Six spin-polarized electrons on Haldane's sphere at 2l = 16 with Coulomb repulsion in the n = 2 level

N = 6 spin-polarized electrons share the 17 orbitals of one Landau level on a sphere, a finite shell with l = 8. That is one flux quantum above the value 2l = 3 N − 3 of Laughlin's ν = 1/3 state. With n_m the number of pairs of angular momentum 2l − m (m odd), and Haldane's pseudopotentials V_m as coefficients,
H = 0.4708 n₁ + 0.4376 n₃ + 0.379 n₅ + 0.309 n₇ + 0.2766 n₉ + 0.2581 n₁₁ + 0.2475 n₁₃ + 0.2421 n₁₅.
These are the rounded values for 1/r (in units of e²/εℓ) in the n = 2 Landau level, with r the chord in magnetic lengths ℓ and radius √6. There is no neutralizing background. Bound the ground-state energy E.

Bounds are rounded outwards (lower ones down, upper ones up), and the certificate's constant down. Gaps come from the printed numbers.

The 8 numbers n_m ≥ 0 sum to 15. Spread evenly over the pair states they give 5.564, the mean energy of all 12,376 states. The occupations 11100000000000111 of the L_z orbitals give E ≤ 5.250. An unrestricted determinant (0.1 s) gives E ≤ 5.246. The best vector in 480 occupation states (30 ms) gives E ≤ 5.182. Gaps to the best upper bound are given as shares of the 0.382 gained below that mean.

Minimizing ⟨H⟩ over mean n_m, under conditions that every state obeys, bounds E from below. The rank-k density multipole has the square G_k = 6 + 2 Σ R_k(m) n_m ≥ 0, where the 6j symbol in R_k(m) = 17(−1)^m{8 8 16−m; 8 8 k} makes it a polynomial in x = (16 − m)(17 − m)/144 − 1: R₁ = x, R₂ = (144 x² + x − 48)/95.
With G₁ alone, the minimum 5.042 has n₁ = 2.52 and n₇ = 12.48, where R₁ ≈ 0.667, −0.375 and G₁ = 0. Dually, with rounded multipliers, every V_m ≥ 0.3672 + 0.1553 R₁, and Σ R_k n_m ≥ −3, so E ≥ 15·0.3672 − 3·0.1553 ≥ 5.042.
With G₁ and G₂ alone, the minimum 5.045 has n₁ ≈ 2.65, n₇ ≈ 11.80 and n₉ ≈ 0.552, where R₂ ≈ 0.175, −0.296, 0.054 and G₁ = G₂ = 0. Dually, again with rounded multipliers, every V_m ≥ 0.3684 + 0.1511 R₁ + 0.0093 R₂, so E ≥ 15·0.3684 − 3·0.1604 ≥ 5.044.
With G₁, …, G₅ alone, the minimum 5.084 has n₁ ≈ 2.79, n₃ ≈ 0.891, n₇ ≈ 7.73 and n₉ ≈ 3.59, where R₅ ≈ −0.456, 0.371, −0.336, 0.149 and G₁ = G₄ = G₅ = 0.
Each row gives the bound, and the multipole that its minimum violates most, both from unrounded n_m.
conditions | E ≥ | gap | worst multipole | time
G_k, k ≤ 1 | 5.042 | 37% | G₅ = −4.7 | <1 ms
G_k, k ≤ 2 | 5.045 | 36% | G₅ = −4.2 | <1 ms
G_k, k ≤ 3 | 5.045 | 36% | G₅ = −4.2 | <1 ms
G_k, k ≤ 4 | 5.045 | 36% | G₅ = −4.2 | <1 ms
G_k, k ≤ 5 | 5.084 | 26% | G₁₃ = −0.21 | <1 ms
G_k, k ≤ 6 | 5.084 | 26% | G₁₃ = −0.21 | 1 ms
G_k, k ≤ 8 | 5.084 | 26% | G₁₃ = −0.21 | 1 ms
G_k, k ≤ 10 | 5.084 | 26% | G₁₃ = −0.21 | 2 ms
G_k, k ≤ 12 | 5.084 | 26% | G₁₃ = −0.21 | 2 ms
G_k, k ≤ 16 | 5.084 | 26% | all ≥ 0 | 3 ms
Onsager's choice, subtracting the potential's own multipole expansion, gives 4.331 (gap 223%).

A rounded certificate for the full linear program subtracts
0.0828 G₁ + 0.0094 G₄ + 0.014 G₅ + 0.0009 G₁₃
from H, leaving the constant −0.64260 and pair energies ≥ 0.38174. So E ≥ 15·0.38174 − 0.64260 ≥ 5.083. The best trial state's excess of 0.099 over that sits, by unrounded values, in G₅ (42%), G₄ (22%), n₅ (12%), n₁₃ (10%) and n₁₅ (8%), with the other 6% in smaller terms. The unrounded certificate, which isn't printed, proves the stronger 5.084.

For cubic O, O†O + OO† has no three-body part, so it constrains the n_m too. Its positivity for O = a†a†a† (T1: 19 blocks up to 3×3, 40 ms) gives 5.089 (gap 24%). Adding O = a†a†a (T2: 23 blocks up to 8×8, 90 ms) gives 5.147 (gap 9.2%). In all, 5.147 ≤ E ≤ 5.182, with the lower bound from the run with T2, whose own certificate isn't printed.

The mean n_m at each optimum, and the structure factor from all the unrounded n_m (uncertified):
m | x | spread evenly | linear program | + T1, T2 | best trial
1 | 0.67 | 3.42 | 2.85 | 2.63 | 2.95
3 | 0.26 | 2.98 | 0.83 | 1.05 | 1.37
5 | −0.08 | 2.54 | 0 | 1.55 | 1.66
7 | −0.38 | 2.10 | 7.74 | 6.06 | 3.94
9 | −0.61 | 1.65 | 3.37 | 1.72 | 2.56
11 | −0.79 | 1.21 | 0.20 | 1.88 | 1.55
13 | −0.92 | 0.77 | 0 | 0.08 | 0.71
15 | −0.99 | 0.33 | 0 | 0.01 | 0.26
G_k/6 for k = 1, …, 12, linear program: 0, 0.38, 2.18, 0, 0, 1.52, 0.87, 0.25, 0.84, 1.38, 1.26, 0.57.
+ T1, T2: 0.00, 0.49, 1.75, 0.34, 0.35, 0.94, 1.08, 0.53, 0.63, 1.42, 0.95, 0.33.
Best trial: 0.005, 0.86, 1.30, 0.39, 0.49, 0.88, 0.82, 0.68, 0.81, 1.00, 0.90, 0.66.

Adding ⟨H⟩ ≤ 5.182 and extremizing each quantity proves that every ground state has 1.62 ≤ ⟨n₁⟩ ≤ 4.52, ⟨n₃⟩ ≤ 2.86, 2.58 ≤ ⟨G₃⟩ ≤ 11.07 and G₁ ≤ 0.442. As L(L + 1) = 72 G₁, its angular momentum is L ≤ 5, out of a possible 33.